Whole electrons as constraints: SiN⁻ as its bond stretches, (10e, 8o)

The bond length is set to r = 1.59, 3.2, 4 and 5.1 Å. At each point H is the Coulomb Hamiltonian of 10 electrons in the 8 active orbitals of a ¹A₁ CASSCF/cc-pVDZ solution, with 6 inner orbitals (4 a₁, 1 b₁, 1 b₂) kept full. This finite model is defined by its integrals in double precision, and its lower bounds say nothing about the continuum.

The active orbitals are rotated to diagonalize their Löwdin population on one side of the bond, A (N), assigned to A if that exceeds ½, and made natural within each side. At 5.1 Å, A has orbitals 1, 2, 3 and 4 of these (C2v labels):
1 (a₁): N 2sσ
2 (a₁): N 2pσ
3 (b₁): N 2pπ
4 (b₂): N 2pπ
5 (a₁): Si 3sσ
6 (b₁): Si 3pπ
7 (b₂): Si 3pπ
8 (a₁): Si 3pσ

E(r) is H's lowest singlet eigenvalue, in millihartree (mEh) from −343.434 hartree, and the stretching energy is E(5.1 Å) − E(1.59 Å). Do the density-matrix lower bounds share out fractions of an electron, and what does it buy to forbid that?

Energy bounds are rounded outwards (lower ones down, upper ones up). The gaps and percentages that follow come from the printed numbers.

⟨H⟩ is linear in the one- and two-electron density matrices (the moments), so its minimum under conditions that every state obeys is a lower bound, here certified in interval arithmetic. The minimizing moments are called the optimum. With annihilators a, occupations n = a†a and their total N, ⟨B†B⟩ ≥ 0 for any linear combination B of monomials aa (D), a†a† (Q) or a†a (G). For aaa (T1) or a†aa (T2), the three-electron terms cancel in ⟨B†B + BB†⟩ ≥ 0. The moments are spin-invariant, and obey the sum rules ⟨X(N − 10)⟩ = ⟨XS_z⟩ = 0 for X = 1 or a†a.

A count K, meaning a sum of occupations with integer coefficients, has integer eigenvalues, so ⟨(K − j)(K − j − 1)⟩ ≥ 0 for every whole j. This cut is linear in the moments. It says that if ⟨K⟩ has the fractional part f, then K's variance is at least f(1 − f), where G only asks for 0.

Full CI gives a numerically exact trial state Ψ, and a stretching energy of 177.681 mEh. Each lower bound below is followed by its gap to the trial energy, as a share of that. N_A counts the active electrons on A, and is listed by its mean and variance (rounded and uncertified). A ! marks a variance that no state could have.
r | E ≤ | N_A in Ψ | E ≥ by DQG | its N_A | E ≥ by DQG+T1+T2 | its N_A
1.59 Å | −0.353 | 5.379, 0.738 | −10.55 (5.7%) | 5.373, 0.691 | −1.565 (0.68%) | 5.378, 0.727
3.2 Å | 168.42 | 5.089, 0.106 | 155.27 (7.4%) | 5.187, 0.087 ! | 164.52 (2.2%) | 5.156, 0.092 !
4 Å | 175.326 | 5.017, 0.020 | 168.22 (4.0%) | 5.123, 0.025 ! | 171.74 (2.0%) | 5.114, 0.018 !
5.1 Å | 177.328 | 5.001, 0.001 | 170.76 (3.7%) | 5.139, 0.002 ! | 171.39 (3.3%) | 5.135, 0.001 !
So at 5.1 Å, DQG and DQG+T1+T2 share the charge between the sides as no state or mixture of states could.

At 5.1 Å, Ψ has the leading weights |21112111⟩ 0.9987, |22112110⟩ 0.0012 (digits are occupations), and the mean occupations 2.00, 1.00, 1.00, 1.00, 2.00, 1.00, 1.00, 1.00. The DQG optimum has 2.00, 1.02, 1.06, 1.06, 1.99, 0.98, 0.98, 0.91. A search over coefficients 0 and ±1 now adds, one at a time, cuts that are violated by over 0.001 (n with no arrow counts both spins). Each line describes the optimum under the cuts above it, only the first few are shown, and a sum marked ≈ was taken before rounding. From DQG, each line's cut is the best of up to six tried, except an opening one for N_A.

From DQG, where E ≥ 170.76:
K = N_A = n₁ + n₂ + n₃ + n₄ has the mean 2.000 + 1.016 + 1.062 + 1.062 ≈ 5.139 and, from its terms' variances and covariances, the variance 0.000 + 0.016 + 0.058 + 0.058 + 2(0.000 + 0.000 + 0.000 − 0.007 − 0.007 − 0.051) ≈ 0.002, below 0.139×0.861 = 0.120 (in Ψ, 5.001 and 0.001). Imposing ⟨(K − 5)(K − 6)⟩ ≥ 0 gives E ≥ 177.185, with 98% of the gap closed.

From DQG+T1+T2, where E ≥ 171.39:
K = N_A = n₁ + n₂ + n₃ + n₄ has the mean 5.135 and the variance 0.001, below 0.135×0.865 = 0.117 (in Ψ, 5.001 and 0.001). Imposing ⟨(K − 5)(K − 6)⟩ ≥ 0 gives E ≥ 177.305, with 99.6% of the gap closed.

At 3.2 Å, the orbitals are 1 [N 2sσ, a₁], 2 [N 2pσ, a₁], 3 [N 2pπ, b₁], 4 [N 2pπ, b₂], 5 [Si 3sσ, a₁], 6 [Si 3pπ, b₁], 7 [Si 3pπ, b₂] and 8 [Si 3pσ, a₁], with the first 4 on A. Ψ has the leading weights |21112111⟩ 0.882, |22112110⟩ 0.086, |20112112⟩ 0.0085, |21122101⟩ 0.0060, and the mean occupations 2.00, 1.08, 1.01, 1.01, 2.00, 0.99, 0.99, 0.93. The DQG optimum has 2.00, 1.14, 1.02, 1.02, 1.99, 0.98, 0.98, 0.86.

From DQG, where E ≥ 155.27:
K = N_A = n₁ + n₂ + n₃ + n₄ has the mean 1.996 + 1.143 + 1.024 + 1.024 ≈ 5.187 and, from its terms' variances and covariances, the variance 0.005 + 0.141 + 0.026 + 0.026 + 2(−0.001 − 0.001 − 0.001 − 0.031 − 0.031 + 0.008) ≈ 0.087, below 0.187×0.813 = 0.152 (in Ψ, 5.089 and 0.106). Imposing ⟨(K − 5)(K − 6)⟩ ≥ 0 gives E ≥ 158.14, with 22% of the gap closed.
K = n₂ + n₃ + n₄ has the mean 3.1265 and the variance 0.1069, below 0.1265×0.8735 = 0.1105 (in Ψ, 3.0920 and 0.1043). Imposing ⟨(K − 3)(K − 4)⟩ ≥ 0 gives E ≥ 158.24, with 23% of the gap closed so far.

From DQG+T1+T2, where E ≥ 164.52:
K = N_A = n₁ + n₂ + n₃ + n₄ has the mean 5.156 and the variance 0.092, below 0.156×0.844 = 0.132 (in Ψ, 5.089 and 0.106). Imposing ⟨(K − 5)(K − 6)⟩ ≥ 0 gives E ≥ 165.41, with 23% of the gap closed.
K = n₂ + n₃ + n₄ has the mean 3.1218 and the variance 0.1027, below 0.1218×0.8782 = 0.1070 (in Ψ, 3.0920 and 0.1043). Imposing ⟨(K − 3)(K − 4)⟩ ≥ 0 gives E ≥ 165.59, with 27% of the gap closed so far.

The lower bounds after a few rounds of such cuts, with the share of each gap that the cut for N_A alone closes, and that all of them close (– if the search found none violated by over 0.001, or there was no gap):
r | DQG and cuts | N_A alone | all cuts | DQG+T1+T2 and cuts | N_A alone | all cuts
1.59 Å | −10.55 (5.7%) | – | – | −1.565 (0.68%) | – | –
3.2 Å | 158.25 (5.7%) | 22% (E ≥ 158.14) | 23% | 165.59 (1.6%) | 23% (E ≥ 165.41) | 27%
4 Å | 173.01 (1.3%) | 67% (E ≥ 173.01) | 67% | 174.826 (0.28%) | 86% (E ≥ 174.826) | 86%
5.1 Å | 177.185 (0.080%) | 98% (E ≥ 177.185) | 98% | 177.305 (0.013%) | 99.6% (E ≥ 177.305) | 99.6%

At 5.1 Å, DQG with cuts (0.7 s, the whole search included) is tighter than DQG+T1+T2 without (2.9 s). In this orbital space the stretching energy is at least 170.76 − (−0.353) = 171.113 mEh by DQG, and at least 177.305 − (−0.353) = 177.658 by DQG+T1+T2 and cuts.